A one-dimensional complex A₂B with contact forces

The real line holds two bosons A of mass 3 and charge −1 and one particle B of mass 1 and charge 2. H = Σpᵢ²/2mᵢ + Σgᵢⱼδ(xᵢ − xⱼ) over three pairs (ħ = 1), with the charges' products g(AA) = 1 and g(AB) = −2. Is A₂B stable, and where is the bottom E of its spectrum?

Decimal bounds, including those on the margin of stability, are rounded outwards (lower ones down, upper ones up). Percentages come from the printed bounds.

A pair of reduced mass μ has the cusp exp(−κ|x|), with κ = −μg: κ(AA) = −1 × 3/2 = −3/2 and κ(AB) = 2 × 3/4 = 3/2. So AB is bound at −½ × 3/2 × 2 = −3/2.

Hall–Post: the internal kinetic energy is the sum of the pairs' relative ones with weights (mᵢ + mⱼ)/7, and each weight divides that pair's energy. Dropping the AA repulsion leaves E ≥ −2 × (3/2)/(4/7) = −21/4 = −5.2500.

Barta: E is at least the least Hψ/ψ of any positive ψ. The product ψ of the three cusps cancels every δ, and decays in each gap at the rate a = Σκ of the pairs spanning it. With vᵢ = −∂ᵢ ln ψ/mᵢ, the two orderings up to reflection have
ordering | a | v | Hψ/ψ = −Σ½mv²
AAB | 0, 3 | 0, −1, 3 | −3/2 − 9/2 = −6
ABA | 0, 0 | 0, 0, 0 | 0
The least value, in AAB, proves E ≥ −6. The rate between A and AB is 0, so ψ is not normalizable and is no trial state.

The v need not be a gradient. Squaring ∂ᵢ + mᵢvᵢ proves E ≥ −max Σ½mv² whenever the separation speeds of two neighbours, before and after their exchange, add up to at least −2g: −2 for AA and 4 for AB. The optimum rounds to this, with v reversed and negated in mirror images.
ordering | v | Σ½mv²
AAB | 0, −0.74, 2.22 | 3.2856
ABA | −1.04, 0, 1.04 | 3.2448
In AAB, for instance, AA has 2 × (−0.74) = −1.48 and AB has 2.96 + 1.04 = 4 with ABA. Hence E ≥ −3.2856.

For an upper bound, let the rate in a gap depend freely on the two groups that it separates: a = 1.4 for A–AB and 2.6 for B–A₂.
ordering | probability | v | Σ½mv² | contacts Σga
AAB | 0.5185 | −7/15, −0.4, 2.6 | 3.947 | 1.4 − 5.2 = −3.8
ABA | 0.4815 | −7/15, 0, 7/15 | 0.6533 | −2.8 − 2.8 = −5.6
The unrounded entries give E ≤ −2.3056, and sums of 3, 8 and 24 such functions, with identical particles told apart and then symmetrized, give −2.4775, −2.5186 and −2.5244 (0.76 s).

Against E ≤ −2.5244, relative gaps are 108% for Hall–Post, 138% for Barta and 30% for the unrounded v, whose bound is −3.2750 (6 ms). Dropping the AA repulsion lowers that to −3.612. Uncertified, the optimum's multipliers (and the trial state) give probability 0.739 (0.582) to AAB and 0.261 (0.418) to ABA, while ⟨δ⟩ is under 0.01 (0.57) for AA and 1.64 (1.40) for AB.

Thresholds are −3/2 for A + AB and 0 for B + A₂. So A₂B is stable, by at least 1.0244 and at most 1.7750, against A + AB.